Delsarte–Yudin and Cohn–Woo three-point bounds for 73 particles on the sphere S⁸ with the long-range repulsion −r

N = 73 classical particles lie on the unit sphere in ℝ⁹, and r is the chord between two. The energy E sums −r over all 2628 pairs, and E₀ is its minimum.

Bounds are rounded outwards (lower ones down, upper ones up). The percentages that pairs and triples leave or close come from the printed bounds.

With t = x·y = 1 − r²/2, a pair has f(t) = −(2 − 2t)^(1/2). The zonal polynomials of S⁸ are P₁ = t, P₂ = (9t² − 1)/8, P₃ = (11t³ − 3t)/8, P₄ = (143t⁴ − 66t² + 3)/80, P₅ = (39t⁵ − 26t³ + 3t)/16, … By the addition theorem, each structure factor S_k = 1 + (2/73) Σ_pairs P_k(t) is a sum of squares. For h = Σ c_k P_k,
E = 2664.5 c₀ − 36.5 h(1) + Σ_pairs (f − h) + 36.5 Σ_(k≥1) c_k S_k,
so E₀ ≥ 2664.5 c₀ − 36.5 h(1) if h ≤ f and c₁, c₂, … ≥ 0.

Where should h touch f? The uniform moments are ⟨t^j⟩ = 0, 1/9, 0, 1/33, 0, … If S₁ to S_m vanished, a particle's 72 partners would have Σ t^j = 73⟨t^j⟩ − 1 = −1, 64/9, −1, 40/33, −1, … up to j = m. Rule m, the Gauss or Radau quadrature for these sums, puts w partners at each root t of a polynomial. As f's derivatives are nonnegative, its Hermite interpolant there is an h ≤ f. Each has c_k ≥ 0, and proves E₀ ≥ 36.5 Σ w f. The last column is the rule's own 1 + Σ w P_(m+1)(t), which no real configuration can make negative. All entries are calculated from the unrounded t and w.
m | polynomial | t (w) | f(t) | lower bound | S_(m+1)
1 | 72t + 1 | −0.014 (72) | −1.424 | −3742.3 | −8.0
2 | (t + 1)(639t − 55) | −1 (6.63), 0.086 (65.37) | −2.000, −1.352 | −3709.8 | −7.7
3 | 567t² + 72t − 55 | −0.381 (30.38), 0.254 (41.62) | −1.662, −1.221 | −3698.251 | −0.71
4 | (t + 1)(605t² + 34t − 55) | −1 (0.6), −0.331 (33.05), 0.275 (38.35) | −2.000, −1.632, −1.204 | −3697.790 | 0.81
At m = 5, 209t³ + 396t² + 15t − 36 has a root outside (−1, 1). Rule 4 has S₆ = 2.8, S₇ = 0.13, S₈ = 0.99, S₉ = 0.53, S₁₀ = 1.8, and nothing negative up to k = 18, so by duality those degrees add nothing.

For an explicit h of degree 4, round the nodes to −1, −0.3, −0.3, 0.3, 0.3 (doubled where h is tangent). Calculated unrounded and shown to 6 decimals, f's divided differences are
order 0: −2, −1.612452, −1.612452, −1.183216, −1.183216
order 1: 0.553641, 0.620174, 0.715393, 0.845154
order 2: 0.095047, 0.158698, 0.216269
order 3: 0.048962, 0.095952
order 4: 0.036146
h = −2 + 0.553641(t + 1) + 0.095047(t + 1)(t + 0.3) + 0.048962(t + 1)(t + 0.3)² + 0.036146(t + 1)(t + 0.3)²(t − 0.3)
= −1.414415 + 0.706757t + 0.180978t² + 0.095952t³ + 0.036146t⁴
= −1.393211 + 0.732926 P₁ + 0.175698 P₂ + 0.069783 P₃ + 0.020221 P₄.
Here f − h = (t + 1)(t + 0.3)²(t − 0.3)² f⁽⁵⁾(ξ)/120 ≥ 0, h(1) = −0.394583 and E₀ ≥ −3697.81.

Could real particles follow rule 4? Call its shells A, B, C. The polynomials ℓ_a = Σ ℓ_ak P_k that are 1 on shell a and 0 on the others are 0.0237 + 0.0659 P₁ + 1.0422 P₂, 0.4037 − 1.7898 P₁ − 2.1936 P₂, 0.5726 + 1.724 P₁ + 1.1514 P₂. Sums of their products would be uniform averages, so a pair in shell c, at t, would carry 73 Σ ℓ_ak ℓ_bk P_k(t)/n_k − ℓ_a(1)δ_bc − ℓ_b(1)δ_ac triangles with the other sides a and b, where n_k = 1, 9, 44 counts harmonics. The table uses the unrounded t and ℓ, and takes each triangle on one of its sides.
ab on c | Gram determinant | count
AA on A | −4 | −0.456
AB on A | −1.771 | 1.441
AC on A | −0.526 | −1.388
BB on A | −0.438 | −6.101
BC on A | −0.003 | 37.713
CC on A | −0.302 | 2.025
BB on B | 0.599 | 10.446
BC on B | 0.766 | 21.717
CC on B | 0.69 | 15.95
CC on C | 0.815 | 23.57
The count is negative for AA on A, AC on A and BB on A. The count is positive, although a negative determinant forbids the triangle, for AB on A, BC on A and CC on A.

For three distinct particles x, y, z let u = x·y, v = x·z, p = y·z − uv and q = (1 − u²)(1 − v²). The zonal polynomials of the azimuths about x become Q₀ = 1, Q₁ = p, Q₂ = (8p² − q)/7, Q₃ = (10p³ − 3pq)/7, Q₄ = (40p⁴ − 20p²q + q²)/21, Q₅ = (56p⁵ − 40p³q + 5pq²)/21, … Averaged over triples, M_k[i, j] = 71⟨u^i v^j Q_k⟩ + ⟨u^(i+j) (1 − u²)^k⟩ is positive semidefinite, by the same addition theorem, and the Gram determinant requires q ≥ p². A semidefinite program adds this up to total degree D, and interval arithmetic verifies its bound.
D | moments | nearest shells t (w) with w > 0.06, uncertified | lower bound | seconds
8 | 40 | −1 (0.3), −0.92 (0.5), −0.33 (33), 0.27 (38.2) | −3697.759 | 0.3
10 | 66 | −1 (0.3), −0.83 (0.7), −0.33 (31), −0.14 (2.5), 0.28 (37.5) | −3697.729 | 0.9
12 | 101 | …, −0.8 (0.2), −0.56 (3.1), −0.3 (30.5), 0.11 (2.2), 0.28 (35.6) | −3697.712 | 1.7
14 | 146 | …, −0.57 (2.7), −0.31 (28.5), −0.16 (2.6), 0.15 (4.2), 0.29 (33.5) | −3697.700 | 2.8
16 | 203 | −1 (0.4), −0.56 (2.6), −0.45 (2.4), −0.29 (28.8), 0.27 (37.8) | −3697.699 | 16
At D = 16 the partners aren't all resolved into sharp shells. Each t is a group's mean, and the rms spread about the means is 0.03.

The best of 606 numerical descents has, numerically, 73 inequivalent sites, with t from −0.971 to 0.438. Its verified energy gives −3697.699 ≤ E₀ ≤ −3697.528. Random positions average −3659.19, so the correlation energy (the amount that the upper bound saves) is 38.34. Pairs alone leave 0.68% of the correlation energy. Triples close 11.8% of that at D = 8, 23.3% at D = 10, 29.8% at D = 12, 34.4% at D = 14 and 34.7% at D = 16, leaving 0.45%.

At D = 10 the gain over pairs (uncertified) falls to 89% without M₀, 14% without M₁, 31% without M₂ and 27% without M₃. It stays above 95% without any one of q ≥ p², M₄ and M₅. At D = 16, S₁ to S₆ are 0, 0, 0, 0.043, 0.95, 2.4 in the relaxed optimum (where 0 means under 10⁻⁴) and 8.2×10⁻¹⁰, 3.8×10⁻⁵, 0.0010, 0.030, 1.5, 1.6 in the trial. On the trial, the certificate's slack comes from penalized triangles (44%), M₃ (32%), M₄ (14%), M₂ (8%) and smaller terms (2%).